Gap of a frustration-free condensate with 3 modes

N bosons with annihilators a, b, c have the Hamiltonian H/N, where H = B₁†B₁ + 2B₂†B₂ + B₃†B₃ + B₄†B₄ + B₅†B₅ and
B₁ = ab − 2b²
B₂ = ab − 2bc
B₃ = ab − 2c²
B₄ = ac − 2bc
B₅ = b² − c²
Bound the least nonzero level Δ as N → ∞.

All bounds are rounded outwards (lower ones down, upper ones up). The percentage width comes from the printed bounds.

H is a sum of positive terms hᵢⱼ, one for each pair of particles. On monomials in the creation operators it acts by differentiation, and is an integer matrix. Two particles: H = [[4,0,−4,−4,−4], [0,1,0,−2,0], [−2,0,10,0,−2], [−4,−2,0,12,0], [−2,0,−2,0,10]] on ab,ac,b²,bc,c²; and H = 0 on any other pair. So a pair term has norm at most 14.345.

Upper bounds. A condensate φ on which every B vanishes has zero energy. Move one boson to an eigenvector of the weighted sum of ∇B∇Bᵀ/|φ|². That state is an eigenstate of H/N up to an error of order 1/√N, so each nonzero eigenvalue x is at least Δ. For example, by amplitudes a:b:c,
1:0:0 has [[0,0,0], [0,4,0], [0,0,1]], x(x − 1)(x − 4) = 0, so Δ ≤ 1.
2:1:1 has [[5,−2,−8], [−2,16,−12], [−8,−12,28]]/6, x(6x² − 49x + 76) = 0, so Δ ≤ (49 − √577)/12 ≤ 2.082.

Lower bounds. H² sums products of pair terms that coincide (≥ 0), share one particle (T) or are disjoint (R ≥ 0). If T + tR ≥ κH for n particles and some fixed t, averaging over the n-subsets of N particles gives T + tR(n − 3)/(N − 3) ≥ κH(N − 2)/(n − 2). For large N the left side is at most H², so Δ ≥ κ/(n − 2). For n = 3, κ is the least generalized eigenvalue away from the zero mode. On the class of connected states on which H acts:
a²b,a²c,ab²,abc,ac²,b³,b²c,bc²,c³: H = [[8,0,−4,−4,−4,0,0,0,0], [0,2,0,−2,0,0,0,0,0], [−4,0,18,0,−2,−12,−8,−4,0], [−8,−4,0,17,0,0,−8,−8,−12], [−4,0,−2,0,12,0,0,−4,0], [0,0,−4,0,0,30,0,−2,0], [0,0,−8,−4,0,0,34,0,−6], [0,0,−4,−4,−4,−6,0,34,0], [0,0,0,−2,0,0,−2,0,30]], T = [[32,0,−48,−36,−24,48,64,64,48], [0,2,0,−12,0,0,16,16,24], [−48,0,264,48,4,−408,−288,−128,48], [−72,−24,96,200,32,48,−284,−280,−372], [−24,0,4,16,58,48,16,−124,0], [16,0,−136,8,16,624,16,−80,0], [64,16,−288,−142,16,48,824,32,−240], [64,16,−128,−140,−124,−240,32,792,0], [16,8,16,−62,0,0,−80,0,600]], κ = −0.5561
That proves nothing.

Lower bounds on Δ as n grows. Knabe's version uses only the n-particle gap ε and the pair term's norm, and the other columns are κ/(n − 2):
n | largest matrix | gap ε of H ≥ | Knabe (ε − 14.345)/(n − 2) | t = 0 | t = 1 | t = 100 | seconds
3 | 9 | 2.299 | none | fails (≈ −0.56) | fails (≈ −0.56) | fails (≈ −0.56) | 0.01
4 | 14 | 3.327 | none | fails (≈ −0.44) | fails (≈ −0.37) | 0.191 | 0.02
5 | 20 | 4.272 | none | fails (≈ −0.35) | fails (≈ −0.24) | 0.371 | 0.02
7 | 35 | 5.998 | none | fails (≈ −0.23) | fails (≈ −0.056) | 0.628 | 0.02
10 | 65 | 8.437 | none | fails (≈ −0.12) | 0.144 | 0.850 | 0.04
15 | 135 | 12.72 | none | fails (≈ −0.020) | 0.388 | 0.968 | 0.09
25 | 350 | 22.57 | 0.357 | 0.0670 | 0.699 | 0.9936 | 1

So 0.9936 ≤ Δ ≤ 1, a width of 0.64% of the upper bound. A worst state (uncertified) at n = 25, t = 100 has mean composition 96:≈0:4%, against 100:0:0% for the best condensate above.